Electrons at fillings 1/5, 2/5 and 4/7 of the lowest Landau level, between two metal gates

Spin-polarized electrons on the infinite plane are confined to the lowest Landau level, with ν particles per flux quantum. Lengths are in magnetic lengths ℓ, and energies in e²/ℓ. Metal planes lie at distance 8 on both sides. The pair potential is v(r) = Σⱼ (−1)ʲ/√(r² + 256j²), summed over all integers j, with transform v̂(k) = 2π tanh(8k)/k. We bound ε, the least interaction energy per particle less the uniform mean field, in this projected model.

Bounds are rounded outwards: lower ones and their terms down, and upper ones (the trial states' energies) up. Gaps and percentages come from the printed numbers.

The guiding centres Rⱼ have a structure factor s = ⟨|Σⱼ exp(ik·Rⱼ)|²⟩/N ≥ 0, averaged over angles and without the mean density's peak. Write x = k² and [f] = ∫s f exp(−x/2) dx. A particle has on average aₘ = 2ν − 2(−1)ᵐ + [Lₘ] ≥ 0 partners of relative angular momentum m, with Laguerre's Lₘ(x). The statistics make aₘ = 0 for even m. Pairs of holes can't be negative in number either, so aₘ ≥ 8 − 4/ν for odd m. With U = v̂/(4π), ε = ε₀ + [U]/2, where ε₀ = −½∫U exp(−x/2) dx = −0.58356, rounded down. Since s ≥ 0, any W ≤ U has [W] ≤ [U]. A certificate is a W whose moment the constraints bound from below. Interval arithmetic proves each inequality for all x > 0.

Those are the pair constraints. For three-fermion operators O, ⟨O†O + OO†⟩ ≥ 0 gives matrix conditions on the same unknowns. T2 is for a pair with odd m and a hole with angular momentum j about it, up to some m + j. Its diagonal is aₘ/4 + [ψ] ≥ 1, where ψ = 2(i!/(i + l)!) xˡ Lᵢ⁽ˡ⁾(x)² exp(−x/2), i = min(m, j) and l = |m − j|. T1 is for three particles, up to some total angular momentum, and starts with 3a₁ + a₃ ≥ 16 − 16/(3ν).

ν = 1/5.
W = 0.493L₀ + 0.107L₁ + 0.032L₂ + 0.01L₃ = 0.642 − 0.201x + 0.062x²/2 − 0.01x³/6 ≤ U

x | 0.5 | 1 | 1.8 | 4 | 7.6 | 10 | 15
U | 0.7071 | 0.5000 | 0.3727 | 0.2500 | 0.1814 | 0.1581 | 0.1291
W | 0.5490 | 0.4703 | 0.3709 | 0.2273 | 0.1733 | 0.0653 | −1.023

So [W] = 0.816 − 1.284ν + 0.107a₁ + 0.01a₃, and ε ≥ −0.58356 + 0.27960 = −0.30396.

ν = 2/5.
W = 0.4446L₀ + 0.0759L₁ + 0.0188L₂ + 0.0048L₃ = 0.5441 − 0.1279x + 0.0332x²/2 − 0.0048x³/6 ≤ U

x | 0.5 | 1 | 2 | 2.8 | 4 | 7.2 | 10 | 15
U | 0.7071 | 0.5000 | 0.3536 | 0.2988 | 0.2500 | 0.1863 | 0.1581 | 0.1291
W | 0.4842 | 0.4320 | 0.3483 | 0.2986 | 0.2469 | 0.1852 | 0.1251 | −0.3394

So [W] = 0.34292 + 0.0615a₁ + 0.0048(3a₁ + a₃ − 8/3), and ε ≥ −0.58356 + 0.17146 = −0.41210.

ν = 4/7.
W = 0.4446L₀ + 0.0761L₁ + 0.0191L₂ + 0.0055L₃ = 0.5453 − 0.1308x + 0.0356x²/2 − 0.0055x³/6 ≤ U

x | 0.5 | 1 | 2 | 2.9 | 4 | 6.4 | 10 | 15
U | 0.7071 | 0.5000 | 0.3536 | 0.2936 | 0.2500 | 0.1976 | 0.1581 | 0.1291
W | 0.4842 | 0.4314 | 0.3476 | 0.2933 | 0.2482 | 0.1970 | 0.1006 | −0.5055

So [W] ≥ 0.23726 + 0.0596(a₁ − 1) + 0.0055(3a₁ + a₃ − 20/3), and ε ≥ −0.58356 + 0.11863 = −0.46493.

Upper bounds come from Hartree–Fock states. Uniform occupation gives νε₀, and each density wave adds its direct energy less its exchange. Laughlin's 1/p state has aₘ = 0 for m < p, so its energy is at most the largest that the constraints then allow.

State | ν = 1/5 | ν = 2/5 | ν = 4/7
uniform occupation | −0.1167 | −0.2334 | −0.3334
stripes | −0.2437 (period 5) | −0.3500 (period 4.2) | −0.4175 (period 4.1)
triangular Wigner crystal | −0.2791 | −0.3694 | −0.4298 (of holes)
triangular crystal of 2-particle bubbles | −0.2028 | −0.3477 | −0.4172 (of holes)
Laughlin fluid | −0.0520 (1/5) | – | –
domains of Laughlin's 1/3 and 2/3 | – | −0.0452 | −0.1724

Optimized lower bounds follow, first from the pair constraints up to a given m, and last with one group of them left out.

Constraints | ν = 1/5 | ν = 2/5 | ν = 4/7 | Time
s ≥ 0 alone | −0.5836 | −0.5836 | −0.5836 | –
m ≤ 1 | −0.3306 | −0.4193 | −0.4691 | 0.03 s
m ≤ 3 | −0.3020 | −0.4153 | −0.4675 | 0.04 s
m ≤ 5 | −0.2953 | −0.4136 | −0.4661 | 0.05 s
m ≤ 7 | −0.2942 | −0.4136 | −0.4660 | 0.05 s
m ≤ 11 | −0.2942 | −0.4128 | −0.4657 | 0.07 s
m ≤ 15 | −0.2940 | −0.4128 | −0.4657 | 0.1 s
m ≤ 19 | −0.2938 | −0.4128 | −0.4656 | 0.1 s
pairs and T1 to 15 | −0.2938 | −0.4108 | −0.4637 | 0.2 s
pairs and T2 to 4 | −0.2938 | −0.4128 | −0.4655 | 0.1 s
pairs and T2 to 10 | −0.2935 | −0.4045 | −0.4557 | 0.5 s
pairs and T1 to 15 and T2 to 16 | −0.2924 | −0.4031 | −0.4547 | 1.5 s
m ≤ 19 without the statistics' zeros | −0.2940 | −0.4151 | −0.4668 | –
m ≤ 19 without aₘ ≥ 0 | −0.3770 | −0.4287 | −0.4656 | –
m ≤ 19 without hole pairs | – | – | −0.4729 | –

With gaps relative to the best trial state's gain over uniform occupation:
At ν = 1/5, −0.2924 ≤ ε ≤ −0.2791 (8.2%); T1 and T2 close 9.5% of the gap that pairs leave.
At ν = 2/5, −0.4031 ≤ ε ≤ −0.3694 (25%); T1 and T2 close 22% of the gap that pairs leave.
At ν = 4/7, −0.4547 ≤ ε ≤ −0.4298 (26%); T1 and T2 close 30% of the gap that pairs leave.

The first amplitudes at the relaxations' optima are uncertified, and 0 means under 0.0005.

m | 1 | 3 | 5 | 7
pseudopotential Vₘ | 0.358 | 0.194 | 0.136 | 0.105
ν = 1/5: aₘ with pair constraints | 0 | 0 | 0 | 0.83
with T1 and T2 | 0 | 0 | 0.35 | 1.12
in the best trial state | 0.01 | 0.17 | 0.71 | 1.38
ν = 2/5: aₘ with pair constraints | 0 | 2.04 | 4.31 | 0.15
with T1 and T2 | 0.06 | 2.98 | 1.76 | 0.76
in the best trial state | 0.58 | 2.01 | 2.11 | 1.28
ν = 4/7: aₘ with pair constraints | 1.00 | 3.17 | 3.74 | 1.00
with T1 and T2 | 1.18 | 3.29 | 2.38 | 1.66
in the best trial state | 1.56 | 2.66 | 2.56 | 1.95